A moment bootstrap for the Hubbard model on the star lattice at n = 1

Spin-½ electrons move on an infinite two-dimensional lattice with sites A, B, C, D, E and F in each cell. Each cell's bonds, with the far end's cell offset in brackets, are of two types:
  α (in triangles): A–B, A–C, B–C, D–E, D–F, E–F
  β (between triangles): A–D, E–B(1,0), F–C(0,1)
Each site has three bonds.

  H = −Σ_bonds t T_ij + Σ_sites U d_i,

with T_ij = Σ_σ (c†_iσ c_jσ + h.c.), n_i = n_i↑ + n_i↓ and d_i = n_i↑ n_i↓. Here t = 1 and U = 10. There is n = 1 electron per site, and e is the ground-state energy per site. Which families of operators raise the lower bound on e most?

Bounds on e are rounded outwards (lower ones down, upper ones up). Gaps and percentages come from the rounded bounds.

For any operators O_a, the matrix ⟨O_a† O_b⟩ is positive semidefinite. The expectation values (moments) of a ground state averaged over the symmetries of H obey this. So the least energy of all symmetric moments that do, and that have the given density, is a lower bound, which a sum of squares certifies. Sites are named by position, so B10 is site B of cell (1,0). The equation of motion
  [c↑(A00), H] = 10 n↓(A00) c↑(A00) − [c↑(B00) + c↑(C00) + c↑(D00)]
suggests which O to try.

Positive density matrices on single bonds, kept throughout, give e ≥ −1.4052. At that optimum the amplitudes g = ⟨c†_i↑ c_j↑⟩ around a site have Σg² = 3 × 0.3841² ≈ 0.443, above Pauli's limit ⟨n↑⟩(1 − ⟨n↑⟩) = 0.500 × 0.500 ≈ 0.250. Operators are taken from windows: those of radius 0 to 3, counted in bonds, around the site A00 hold 1, 4, 8 and 14 sites. Taking as O every c_i and c†_i in the largest window gives −1.1361. That optimum has Σg² = 3 × 0.241² ≈ 0.174. The site is empty, spin up, spin down or doubly occupied with probabilities 0.031, 0.469, 0.469 and 0.031, for which Cauchy–Schwarz allows 0.469(√0.031 + √0.031)² ≈ 0.058, so no state has these moments. Adding b_iσ = (2n_i,−σ − 1)c_iσ gives −0.5141. With windows of radius 0, 1, 2 and 3 this bound is −1.4052, −0.5343, −0.5163 and −0.5141.

Upper bounds come from trial states. Uncorrelated sites, filled at random so as to minimize just the on-site terms, have energy 0. A Hartree–Fock state (local spins up to 0.48, hardly any net spin) gives e ≤ −0.2469. Separate strips holding 17/18 of the bonds, in matrix-product states of bond dimension 120, give e ≤ −0.3031. A gap is the distance from a lower bound to −0.3031, relative to the energy 0.3031 gained over the uncorrelated sites.

Each round now tries every remaining family and keeps the best. One-site operators fill the window of radius 3, and the others that of radius 2, which has 9 bonds. Here a pair i, j is a bond; a triple i, j, k is any three connected sites; l is two bonds from i; ñ_i = n_i − 1; S is the spin. Adjoints and all spin components are included. The 4-site ρ is the density matrix of the sites A00 B00 C00 D00. A ground state also has ⟨[H, O]⟩ = 0, which is tried for number-conserving O of low degree whose equation needs no new moments. Trials above a size limit were skipped. Each entry is the rise of the rounded lower bound, in percent of the distance 0.2110 from −0.5141 to the upper bound, and 0 stands for anything under 0.05.
family | new moments at first | round 1 | round 2 | round 3 | round 4 | round 5
{n_i, n_i², S_i, c†_i c_j} | 168 | 6.2 | 0 | 0 | 0 | 0
{c_i c_i, c_i c_j} | 57 | 0.2 | 0 | 0 | 0 | 0
ñ_i c_j | 115 | 15.6 | 0.9 | 0.2 | 0.2 | 0.2
S_i c_j | 144 | 63.4 | kept | kept | kept | kept
c†_i c_j c_j | 115 | 6.4 | 0.6 | 0.2 | 0.3 | 0.3
S_i S_j | 29 | 0.4 | 0 | 0.2 | 0 | 0
S_i b_j | 144 | 52.2 | 10.8 | kept | kept | kept
c†_i c_j c_k | 683 | 12.1 | 3.4 | not tried | not tried | not tried
S_i c_l | 140 | 8.3 | 4.2 | 3.2 | 1.8 | kept
S_i S_l | 27 | 0 | 0 | 0 | 0 | 0
4-site ρ | 464 | 58.3 | 5.1 | 3.3 | kept | kept
⟨[H, O]⟩ = 0 | 0 | 0 | 0.7 | 0 | 0 | 0
Once S_i c_j is in, the gain from ⟨[H, O]⟩ = 0 grows from 0% to 0.7%. Most of what 4-site ρ offered in round 1 is also supplied by S_i c_j. Most of what S_i b_j offered in round 1 is also supplied by S_i c_j.

In the ladder each row adds to those above it. The last columns are some uncertified means at one optimum. Sums and limits use their unrounded values.
added | moments | largest matrix | seconds for this solve alone | lower bound | gap | d_i | T_ij on α | T_ij on β | S_i·S_j on α | S_i·S_j on β | Σg² | its Cauchy–Schwarz limit
bonds only | 18 | 4 | <0.1 | −1.4052 | 364% | 0.090 | 1.537 | 1.537 | −0.615 | −0.615 | 0.443 | 0.148
c_i | 33 | 14 | <0.1 | −1.1361 | 275% | 0.031 | 0.963 | 0.963 | −0.704 | −0.704 | 0.174 | 0.058
b_i | 70 | 28 | <0.1 | −0.5141 | 70% | 0.039 | 0.598 | 0.608 | −0.642 | −0.544 | 0.068 | 0.072
S_i c_j | 214 | 46 | <0.1 | −0.3804 | 26% | 0.037 | 0.431 | 0.631 | −0.240 | −0.431 | 0.048 | 0.068
S_i b_j | 453 | 64 | 0.4 | −0.3576 | 18% | 0.035 | 0.401 | 0.607 | −0.234 | −0.476 | 0.043 | 0.065
4-site ρ | 870 | 64 | 1 | −0.3507 | 16% | 0.034 | 0.375 | 0.639 | −0.197 | −0.518 | 0.043 | 0.064
S_i c_l | 1154 | 80 | 2 | −0.3470 | 14% | 0.034 | 0.368 | 0.628 | −0.198 | −0.515 | 0.042 | 0.063
c†_i c_j c_j | 1384 | 98 | 2 | −0.3463 | 14% | 0.033 | 0.367 | 0.626 | −0.198 | −0.515 | 0.041 | 0.062
A spin with three neighbours has Σ_j S_i·S_j ≥ −1.25. In the row 'b_i', a site holds a spin with probability 0.922, which allows −1.153, yet the sum is −1.827. The later rows respect this to 0.01.

From the bound −0.3463 after round 5, leaving out S_i c_j costs 0.0178; S_i b_j costs 0.0144; c_i costs 0.0122; b_i costs 0.0095; 4-site ρ costs 0.0043; S_i c_l costs 0.0037; c†_i c_j c_j costs 0.0007.

The gap 0.0432 of the best bound splits among the terms of H by the difference of their uncertified means:
term | coefficient per site | mean in the bound | in the best trial state | part of the gap
d_i | 10 | 0.03335 | 0.02850 | −0.049
T_ij on α bonds | −1 | 0.36667 | 0.34101 | 0.026
T_ij on β bonds | −0.5 | 0.62615 | 0.49426 | 0.066

Result: −0.3463 ≤ e ≤ −0.3031, a gap of 14%. The best mean-field energy found, −0.2469, is too high by 0.0562 to 0.0994.